Lehmann's bounds on three ¹A₁′ levels of H₅³⁺ (trigonal bipyramid, R = 1.25 bohr)

Two electrons move in the continuum around fixed nuclei: H(1) and H(2) are the poles of a trigonal bipyramid with every edge R, and H(3), H(4) and H(5) go round its equator, where R = 1.25. In atomic units Ĥ = h₁ + h₂ + 1/r₁₂, with h = −∇²/2 − 1/r_H(1) − 1/r_H(2) − 1/r_H(3) − 1/r_H(4) − 1/r_H(5). Energies omit the nuclear repulsion, 9·1/1.25 + 1/2.041 ≈ 7.690. The point group is D3h, with H(1) at (0, 0, 1.02) and H(3) at (0.72, 0, 0) and the others placed by symmetry. In the sector ¹A₁′ (totally symmetric), the levels are E₀ ≤ E₁ ≤ …, with each multiplet counted once. Enclose the lowest few together.

Energy bounds are rounded outwards (lower ones and ρ down, upper ones up), and certified gaps are rounded up. Heights above E₀ and their percentages come from the printed bounds.

The states of h below −0.64 are counted by the eigenvalues above 1 of its Birman–Schwinger kernel. Expanding that in 1425 Sturmians, with a bound on the rest, shows that eigenvalue number 30 is at most 0.942, so there are only 29: 6×a₁′ + 4×a₂″ + 6×e′ + 3×e″ + a₂′. Gaussian orbitals |i⟩ approximate those, and 2×a₁′ + e″ + e′ more allow for correlation. Bounds on their residuals prove h ≥ Σ eᵢ|i⟩⟨i| − 0.64(1 − P), where P projects on all 35. These are the main ones used below, with their radius about the centre of charge, their mean inverse distance from each kind of centre (which shows where they sit) and their e:

orbital | √⟨r²⟩ | ⟨1/r_H(1)⟩ | ⟨1/r_H(3)⟩ | e
1a₁′ | 0.985 | 0.94 | 1.13 | −4.038
1a₂″ | 1.42 | 1.05 | 0.75 | −2.669
1e′ | 1.44 | 0.68 | 0.92 | −2.438
2a₁′ | 2.20 | 0.61 | 0.60 | −1.738
3a₁′ | 2.2 | 0.66 | 0.56 | −1.525
4a₁′ | 4.2 | 0.32 | 0.33 | −0.924
5a₁′ | 4.3 | 0.34 | 0.31 | −0.826

Without repulsion a configuration has its bare energy, the sum of its e. A state with an electron outside P is only known to lie above −4.038 − 0.64 = −4.678, a ceiling on every bound from these orbitals. Bazley's projection restores part of the repulsion: by Cauchy–Schwarz, 1/r₁₂ is at least the operator that is (Q r₁₂ Q)⁻¹ on a set Q of configurations and 0 elsewhere, so that replacement lowers every level.

Alone in Q, a configuration is lifted by 1/⟨r₁₂⟩, which is less than its true ⟨1/r₁₂⟩, while the others stay at their bare energies. The lowest few are:

sector | configuration | bare | ⟨r₁₂⟩ | bare + 1/⟨r₁₂⟩ | ⟨1/r₁₂⟩
¹A₁′ | (1a₁′)² | −4.038 − 4.038 = −8.076 | 1.277 | −7.29 | 1.01
¹A₁′ | 1a₁′ 2a₁′ | −4.038 − 1.738 = −5.776 | 2.193 | −5.32 | 0.646
¹A₁′ | 1a₁′ 3a₁′ | −4.038 − 1.525 = −5.563 | 2.186 | −5.11 | 0.593
¹A₁′ | (1a₂″)² | −2.669 − 2.669 = −5.338 | 1.815 | −4.79 | 0.770
¹A₁′ | 1a₁′ 4a₁′ | −4.038 − 0.924 = −4.962 | 4.075 | −4.72 | 0.342
¹A₁′ | (1e′)² | −2.438 − 2.438 = −4.876 | 1.808 | −4.32 | 0.788
¹A₁′ | 1a₁′ 5a₁′ | −4.038 − 0.826 = −4.864 | 4.150 | −4.62 | 0.317

That projection supplies a ρ ≤ Eₙ. Take the lowest n Ritz functions ψ of K correlated Gaussians, with upper bounds λ and residuals r = (Ĥ − λ)ψ. If their matrix of (Ĥ − x)(Ĥ − ρ) has k negative eigenvalues, then at least k levels lie between x and ρ, so Eₙ₋ₖ > x. That is Lehmann's bound. Even with half its kinetic energy, h is certified to stay above −4.9. So with T the electrons' kinetic energy and any s > 0, Ĥ + c ≥ (T + s)/2 for c = 9.8 + s/2. Dividing the product by Ĥ + c gives a weighted bound, in which (ρ + c)μ takes the place of ‖r‖² when x is near λ, for a certified μ ≥ 2⟨r|(T + s)⁻¹|r⟩. For comparison, "one by one" estimates the gap from applying that to single functions from the top down, each taking as its ρ the better of the result for the level above and Bazley's bound on it.

¹A₁′ has 8·9/2 (a₁′⊗a₁′) + 4·5/2 (a₂″⊗a₂″) + 7·8/2 (e′⊗e′) + 4·5/2 (e″⊗e″) + 1·2/2 (a₂′⊗a₂′) = 85 configurations. With Q made from the lowest orbitals:

orbitals | size of Q | E₀ ≥ | E₁ ≥ | E₂ ≥ | E₃ ≥
1 | 1 | −7.293 | −5.776 | −5.563 | −5.338
2 | 2 | −7.280 | −5.776 | −5.563 | −4.962
4 | 3 | −7.259 | −5.776 | −5.563 | −4.962
5 | 5 | −7.239 | −5.563 | −5.293 | −4.962
8 | 9 | −7.236 | −5.295 | −5.101 | −4.962
13 | 16 | −7.229 | −5.287 | −5.100 | −4.962
18 | 32 | −7.223 | −5.273 | −5.089 | −4.803
29 | 59 | −7.220 | −5.271 | −5.089 | −4.713
31 | 74 | −7.200 | −5.246 | −5.078 | −4.703
35 | 85 | −7.196 | −5.246 | −5.078 | −4.700

Take n = 3, ρ = −4.7, s = 2 and c = 10.8. In brackets is each Ritz value's gap to its weighted lower bound, with both rounded outwards:

K | λ₀ | λ₁ | λ₂ | seconds
6 | −7.103 (0.220) | −5.150 (1.935) | −4.975 (1.256) | 0.5
12 | −7.131 (0.074) | −5.187 (0.785) | −5.031 (0.666) | 0.9
24 | −7.140 (0.022) | −5.207 (0.129) | −5.056 (0.221) | 3.1
48 | −7.1434 (0.0035) | −5.211 (0.023) | −5.061 (0.047) | 10
96 | −7.14385 (0.00053) | −5.2117 (0.0031) | −5.0626 (0.0075) | 42
192 | −7.143922 (0.000065) | −5.21184 (0.00045) | −5.0627 (0.0012) | 180

At K = 192, the certified gaps compare with the estimates from the matrix's diagonal alone:

level | ‖r‖²/(ρ − λ) | unweighted gap | μ(ρ + c)/(ρ − λ) | weighted gap | one by one
E₀ | 0.0656/2.443922 ≈ 0.027 | 0.027 | 2.55×10⁻⁵·6.1/2.443922 ≈ 6.4×10⁻⁵ | 0.000065 | 7.4×10⁻⁵
E₁ | 0.0640/0.51184 ≈ 0.13 | 0.13 | 3.69×10⁻⁵·6.1/0.51184 ≈ 0.00044 | 0.00045 | 0.0014
E₂ | 0.0702/0.3627 ≈ 0.19 | 0.20 | 6.50×10⁻⁵·6.1/0.3627 ≈ 0.0011 | 0.0012 | 0.0011

level | leading configurations (uncertified) | best enclosure | height above E₀
E₀ | (1a₁′)² 97% | [−7.143987, −7.143922] | —
E₁ | 1a₁′ 2a₁′ 88%, 1a₁′ 4a₁′ 6% | [−5.21229, −5.21184] | [1.931632, 1.932147] (±0.013%)
E₂ | 1a₁′ 3a₁′ 86%, (1a₂″)² 7% | [−5.0639, −5.0627] | [2.080022, 2.081287] (±0.030%)